Ising model on the close-packed bilayer: how to share the energy among clusters

The infinite close-packed bilayer consists of the integer points (x, y, z) with z = 0 or 1 and x − y ≡ z mod 3, with metric R² = x² + xy + y² + 2z². Each site has a spin σ = ±1, and H = Σ J σᵢσⱼ − Σ h σᵢ, counting each pair once, with couplings labelled by symmetry class.

class | R² | example | pairs per site
1 | 3 | (0,0,0) to (1,1,0), Δz = 0 | 3
1′ | 3 | (0,0,0) to (1,0,1), Δz = ±1 | 3/2
2 | 6 | (0,0,0) to (0,2,1) | 3/2
3 | 9 | (0,0,0) to (3,0,0), Δz = 0 | 3

Bound the ground-state energy per site, E₀, for (J₁, J₁′, J₂, J₃, h) = (4, 4, 3, 3, 25), (12, 10, 12, 9, 91) and (3, −2, 1, 2, 3).

With spatial averages M = ⟨σ⟩ and C = ⟨σᵢσⱼ⟩, the energy per site is E = 3J₁C₁ + (3/2)J₁′C₁′ + (3/2)J₂C₂ + 3J₃C₃ − hM. If a cluster's energy ε averages to E over its symmetry images, then E₀ ≥ min ε. Equal shares divide each coefficient by the number of such terms in the cluster. Optimized shares, from a linear program, move weight between terms that are congruent under the lattice's symmetries. Consistent marginals also allow differences of congruent products that are not in H, which average to zero too. Every bound is checked exactly on all states. The clusters need not be nested, and a site's letter also stands for its value.

sites | cluster | terms in M, C₁, C₁′, C₂, C₃ | states up to symmetry
7 | a (1,−2,0), b (2,−1,0), c (0,0,0), d (3,0,0), e (1,1,0), f (−1,2,0), g (1,0,1) | 7, 9, 3, 3, 3 | 40
8 | a (2,−1,0), b (0,0,0), c (3,0,0), d (1,1,0), e (0,−1,1), f (−2,0,1), g (1,0,1), k (−1,1,1) | 8, 10, 5, 4, 2 | 88
10 | a (2,−1,0), b (0,0,0), c (3,0,0), d (1,1,0), e (−1,2,0), f (2,2,0), g (0,3,0), k (1,0,1), l (2,1,1), m (0,2,1) | 10, 15, 9, 6, 6 | 208
12 | a (2,−1,0), b (0,0,0), c (−2,1,0), d (1,1,0), e (−1,2,0), f (0,3,0), g (0,−1,1), k (1,0,1), l (−1,1,1), m (2,1,1), o (0,2,1), p (−2,3,1) | 12, 18, 12, 9, 6 | 430

The 7-site cluster can be checked by hand. The table below lists its states up to symmetry, with their sums of the terms in M, C₁, C₁′, C₂, C₃, and their energies.
For (4, 4, 3, 3, 25), equal shares for (M, C₁, C₁′, C₂, C₃) are (−25/7, 4/3, 2, 3/2, 3), which gives ε₁ ≥ −253/14. Adding −(15/182)g + (45/91)(a + d + f) − (85/182)(b + c + e) − (61/156)(ab + ac + bd + cf + de + ef) + (61/78)(bc + be + ce), which averages to 0, gives ε₁′ ≥ −347/26.
For (12, 10, 12, 9, 91), equal shares are (−13, 4, 5, 6, 9), which gives ε₂ ≥ −55. Adding −(93/26)g + (63/52)(a + d + f) − (1/52)(b + c + e) − (133/104)(ab + ac + bd + cf + de + ef) + (133/52)(bc + be + ce), which averages to 0, gives ε₂′ ≥ −610/13.
For (3, −2, 1, 2, 3), equal shares are (−3/7, 1, −1, 1/2, 2), which gives ε₃ ≥ −195/14. Adding (3/14)g − (1/14)(a + d + f) − (3/7)(ab + ac + bd + cf + de + ef) + (6/7)(bc + be + ce), which averages to 0, gives ε₃′ ≥ −117/14.

abcdefg | sums of its terms | 42ε₁ | 26ε₁′ | ε₂ | 26ε₂′ | 14ε₃ | 14ε₃′
+++++++ | 7, 9, 3, 3, 3 | 273 | 169 | 5 | 130 | 147 | 147
++++++− | 5, 9, −3, −3, 3 | −309 | −187 | −35 | −724 | 201 | 195
+++++−+ | 5, 5, 3, 1, 1 | −29 | −3 | −15 | −320 | 33 | 59
+++++−− | 3, 5, −3, −1, 1 | −359 | −203 | −31 | −550 | 115 | 135
++++−++ | 5, 1, 1, 3, 1 | −295 | −199 | −29 | −886 | 19 | −5
++++−+− | 3, 1, −1, −3, 1 | −541 | −347 | −49 | −1220 | 17 | −13
++++−−+ | 3, 1, 1, 1, −1 | −373 | −273 | −33 | −1053 | −39 | −61
++++−−− | 1, 1, −1, −1, −1 | −367 | −265 | −29 | −763 | −13 | −41
+++−+−+ | 3, 1, 3, −1, −1 | −331 | −175 | −35 | −770 | −81 | −29
+++−+−− | 1, 1, −3, 1, −1 | −409 | −219 | −27 | −376 | 29 | 75
+++−−−+ | 1, 1, 1, −1, −3 | −451 | −347 | −37 | −1220 | −97 | −117
+++−−−− | −1, 1, −1, 1, −3 | −193 | −183 | −9 | −306 | −43 | −69
++−+−++ | 3, −3, −1, 3, −1 | −639 | −347 | −47 | −1220 | −53 | −53
++−+−+− | 1, −3, 1, −3, −1 | −549 | −287 | −47 | −1034 | −111 | −117
++−+−−+ | 1, 1, −1, 1, −3 | −493 | −323 | −35 | −1104 | −55 | −77
++−+−−− | −1, 1, 1, −1, −3 | −151 | −107 | −11 | −294 | −85 | −113
++−−+++ | 3, −3, 1, 1, 3 | −93 | −59 | −13 | −400 | 17 | 19
++−−++− | 1, −3, −1, −1, 3 | −87 | −51 | −9 | −110 | 43 | 39
++−−+−+ | 1, −3, 1, −1, 1 | −171 | −133 | −17 | −567 | −41 | −37
++−−+−− | −1, −3, −1, 1, 1 | 87 | 31 | 11 | 347 | 13 | 11
++−−−++ | 1, −3, −1, 1, 1 | −213 | −109 | −15 | −451 | 1 | 3
++−−−+− | −1, −3, 1, −1, 1 | 129 | 107 | 9 | 359 | −29 | −33
++−−−−+ | −1, 1, −1, −1, −1 | −67 | −85 | −3 | −335 | −1 | −21
++−−−−− | −3, 1, 1, 1, −1 | 527 | 287 | 45 | 1099 | −3 | −29
+−−+−++ | 1, −3, −3, 3, −3 | −759 | −275 | −49 | −872 | −69 | 3
+−−+−+− | −1, −3, 3, −3, −3 | −333 | −7 | −29 | −166 | −183 | −117
+−−+−−+ | −1, 1, −3, 1, −1 | −109 | 61 | −1 | 180 | 41 | 91
+−−+−−− | −3, 1, 3, −1, −1 | 569 | 485 | 43 | 1510 | −45 | −1
+−−−+−+ | −1, −3, −1, −1, 3 | 213 | 129 | 17 | 318 | 55 | 59
+−−−+−− | −3, −3, 1, 1, 3 | 807 | 501 | 65 | 1752 | 53 | 51
+−−−−−+ | −3, 5, −3, −1, 1 | 541 | 397 | 47 | 1232 | 151 | 179
+−−−−−− | −5, 5, 3, 1, 1 | 1471 | 977 | 115 | 3186 | 93 | 115
−++−+−+ | 1, −3, 3, −3, −3 | −633 | −347 | −55 | −1220 | −195 | −117
−++−+−− | −1, −3, −3, 3, −3 | −459 | −235 | −23 | −202 | −57 | 15
−++−−−+ | −1, −3, 1, −3, −1 | −249 | −207 | −21 | −734 | −99 | −93
−++−−−− | −3, −3, −1, 3, −1 | 261 | 113 | 31 | 804 | −17 | −17
−+−−−−+ | −3, 1, −1, −3, 1 | 359 | 153 | 29 | 434 | 53 | 35
−+−−−−− | −5, 1, 1, 3, 1 | 1205 | 681 | 101 | 2492 | 79 | 55
−−−−−−+ | −5, 9, −3, −3, 3 | 1191 | 733 | 95 | 2284 | 261 | 267
−−−−−−− | −7, 9, 3, 3, 3 | 2373 | 1469 | 187 | 4862 | 231 | 231

For (4, 4, 3, 3, 25), take σ = −1 only where x − y ≡ 0, 4 mod 9 (6-site cell). Its moments (M, C₁, C₁′, C₂, C₃) are (1/3, 1/9, −1/3, 1/9, −1/3), so E₀ ≤ −23/2. The table gives a lowest state of each cluster under equal shares, and its lower bounds. Gaps, in brackets, are relative to the ordering energy (a uniformly random configuration’s energy minus this one’s), 23/2. An entry “same” repeats the bound to its left.

sites | lowest state | equal | optimized | marginals
7 | +−−+−++ | −253/14 (57%) | −347/26 (16%) | same
8 | +−++++−+ | −227/10 (97%) | −27/2 (17%) | −347/26 (16%)
10 | ++−+−++++− | −133/10 (16%) | −1093/94 (1.1%) | −23/2
12 | +−+−−+−++−+− | −35/2 (52%) | −161/12 (17%) | −13 (13%)

So E₀ = −23/2. On 7 sites equal shares pick +−−+−++, which, averaged over the cluster's symmetries, gives ⟨bc⟩ = 1 but ⟨ab⟩ = −1, although these are congruent. On 8 sites optimized shares still allow +++−−+−+ (4/11), ++−++−+− (3/11), ++−+−++− (1/11), ++−−−−++ (1/22), +−++++−+ (3/22) and +−++−++− (1/11), which give ⟨adg⟩ = −1/11 but ⟨abg⟩ = 3/11.

For (12, 10, 12, 9, 91), take σ = −1 only where 4x − y ≡ 0, 1, 7, 12 mod 18 (12-site cell). Its moments are (1/3, −1/9, 1/9, −1/3, −1/9), so E₀ ≤ −125/3. Gaps, in brackets, are relative to the ordering energy, 125/3.

sites | lowest state | equal | optimized | marginals
7 | −++−+−+ | −55 (32%) | −610/13 (13%) | same
8 | +−++++−+ | −743/10 (78%) | −519/11 (13%) | −610/13 (13%)
10 | ++−+−++++− | −244/5 (17%) | −1979/47 (1.1%) | −125/3
12 | +−+−−+−++−+− | −57 (37%) | −1129/24 (13%) | −181/4 (8.6%)

So E₀ = −125/3.

For (3, −2, 1, 2, 3), take σ = −1 only where x + y + z ≡ 0 mod 2 (4-site cell). Its moments are (0, −1/3, 1/3, −1, −1/3), so E₀ ≤ −15/2. Gaps, in brackets, are relative to the ordering energy, 15/2. Consistent marginals gain nothing over optimized shares on these clusters.

sites | lowest state | equal | optimized
7 | −++−+−+ | −195/14 (86%) | −117/14 (11%)
8 | ++−−−−++ | −99/10 (32%) | −117/14 (11%)
10 | ++−−−+++−− | −15/2 | same
12 | +−+−−+−++−+− | −21/2 (40%) | −15/2

So E₀ = −15/2.

The linear programs for the two largest clusters took 0.07 s on 10 sites and 0.1 s on 12 sites.